Temple's bound for H₅⁴⁺ as an uneven chain

Nuclei 1–5, each of charge 1, are fixed on the z axis at 0, 1.2, 3.6, 6 and 7.2. An electron in ℝ³, at distances r₁, …, r₅ from them, has H = −½Δ − 1/r₁ − … − 1/r₅ in atomic units. We enclose its ground energy E from a trial function's mean ⟨H⟩ and variance σ².

Bounds are rounded outwards (lower ones down, upper ones up), and gaps come from the printed numbers. Each basis's ⟨H⟩ and Eckart's numerator are rounded up, and ρ and Eckart's denominator down.

The point group D∞h makes the sites within {1,5} and {2,4} equivalent. The distances, which the sums use unrounded, are
site | to 1 | to 2 | to 3 | to 4 | to 5 | others' charge/distance, summed | ⟨H⟩ in its 1s orbital
1 | 0 | 1.2 | 3.6 | 6 | 7.2 | 1.42 | −1.75
2 | 1.2 | 0 | 2.4 | 4.8 | 6 | 1.63 | −1.95
3 | 3.6 | 2.4 | 0 | 2.4 | 3.6 | 1.39 | −1.86

The ground state has no node, so the group leaves it unchanged, and all trial functions below are invariant too. If ρ is at most the next level of that symmetry, then ⟨(H−E)(H−ρ)⟩ ≥ 0, so E ≥ ⟨H⟩ − σ²/(ρ − ⟨H⟩) once ⟨H⟩ < ρ. Birman–Schwinger with N Sturmian shells on each of the 5 sites and a bounded tail certifies these floors under the first three such levels:
N | lowest | second | third | time
2 | −3.16 | −2.75 | −2.50 | 40 ms
4 | −2.39 | −1.94 | −1.52 | 40 ms
6 | −2.20 | −1.82 | −1.23 | 40 ms
8 | −2.14 | −1.78 | −1.13 | 60 ms
12 | −2.12 | −1.76 | −1.07 | 0.1 s
20 | −2.109 | −1.753 | −1.053 | 0.8 s
So take ρ = −1.76.

As a first trial function u, add up
5e^(−0.8rᵢ²) + 4e^(−5rᵢ²) for i = 1,5;
2e^(−0.15rᵢ²) + 10e^(−0.8rᵢ²) + 5e^(−5rᵢ²) for i = 2,4;
7e^(−0.8r₃²) + 3e^(−5r₃²).
With T = −½Δ and V = T − H, normalized u has ⟨T⟩ = 0.725, ⟨V⟩ = 2.816, ‖Tu‖² = 1.779, 2⟨Tu,Vu⟩ = 6.603 and ⟨V²⟩ = 9.613. So ⟨H⟩ is in [−2.091, −2.090] and σ² = ‖Hu‖² − ⟨H⟩² ≈ 1.779 − 6.603 + 9.613 − 4.372, from unrounded integrals, is at most 0.417, which gives E ≥ −2.091 − 0.417/0.33 ≥ −3.36.

Now give each site Gaussians with exponents 0.04×2.5ʲ, j = 0–31 for s, 1–10 for p, 1–6 for d and 2–4 for f, and keep their combinations of that symmetry; the interval integrals take 7.7 s. Temple uses the Ritz vector, and Lehmann's bound is Temple's maximized over the basis, which grows in j or in angular momentum, whichever gives the smaller σ². The split is the percentage of σ² within 0.1 of a site, from 0.1 to 1, and beyond 1 (uncertified).
basis | size | ⟨H⟩ | σ² ≤ | split | Temple | Lehmann | its gap/(−E)
s, j≤3 | 12 | −2.053 | 0.566 | 42/51/7 | −3.99 | −3.61 | 74%
s, j≤6 | 21 | −2.102 | 0.303 | 84/15/1 | −2.99 | −2.80 | 33%
s, j≤10 | 33 | −2.104 | 0.0693 | 78/19/3 | −2.31 | −2.28 | 8.4%
s, j≤15 | 48 | −2.1041 | 0.0211 | 29/61/10 | −2.166 | −2.150 | 2.2%
sp, j≤15 | 68 | −2.1064 | 0.00725 | 79/13/8 | −2.128 | −2.127 | 0.98%
sp, j≤20 | 83 | −2.10649 | 0.00216 | 28/44/28 | −2.1128 | −2.1125 | 0.29%
spd, j≤20 | 101 | −2.10668 | 0.000620 | 94/4/2 | −2.1085 | −2.1085 | 0.086%
spd, j≤25 | 116 | −2.106689 | 9.65×10⁻⁵ | 63/27/10 | −2.10697 | −2.10695 | 0.012%
spd, j≤31 | 134 | −2.106689 | 4.21×10⁻⁵ | 14/62/24 | −2.10682 | −2.10680 | 0.0053%
spdf, j≤31 | 140 | −2.1066901 | 4.09×10⁻⁵ | 16/68/16 | −2.106809 | −2.106784 | 0.0045%
In the last row Temple's bound is 4.09×10⁻⁵/0.347 ≈ 0.00012 under ⟨H⟩, and beats the Sturmian floor −2.109.

Raising the top exponent from 3.6×10⁶ to 3.6×10⁸ divides σ² by 6.4 and lifts Temple's bound by 0.0015, while the unrounded ⟨H⟩ moves by less than 10⁻⁹. A missing cusp costs variance in proportion to (charge × ψ)² at the site. The best ψ has |ψ| = 0.30 at {1,5}, |ψ| = 0.42 at {2,4} and |ψ| = 0.26 at {3}, which, counting every site, predicts shares of 30%, 59% and 11%; within 0.1 of the sites, the row spd, j≤20 has 31%, 58% and 11%.

Leaving out some of the 140 functions moves the two unrounded bounds as follows:
left out | ⟨H⟩ rises by | Lehmann falls by
j>10 | 5.4×10⁻⁶ | 0.14
exponents up to 0.1 | 1.9×10⁻⁵ | 0.00012
p | 0.0011 | 0.0054
d | 5.2×10⁻⁵ | 0.0018
f | 3.2×10⁻⁷ | 8.4×10⁻⁶
those on {1,5} | 0.0087 | 0.011
those on {2,4} | 0.022 | 0.11
those on {3} | 0.0095 | 0.0023

The second level's floor from N = 2, −2.75, is under E itself and can't serve as ρ. With ρ = −1.94 from N = 4, Temple's last gap would be 0.00025 in place of 0.00012. Ignoring symmetry, ρ couldn't exceed the first excited level, about −2.0577 (uncertified), which would widen the gap at least 7.0-fold. Lehmann's method with two levels under ρ = −1.06 gives E ≥ −2.106721. Its floor for the second level of this symmetry, with the second Ritz value, puts that level in [−1.751031, −1.751005], which is [0.355659, 0.355716] above E. By Eckart's inequality, at most (⟨H⟩ − E)/(ρ − E) ≤ 3.1×10⁻⁵/0.346 ≤ 9.0×10⁻⁵ of the last Ritz vector's squared norm lies outside the true state. Altogether −2.106721 ≤ E ≤ −2.1066901.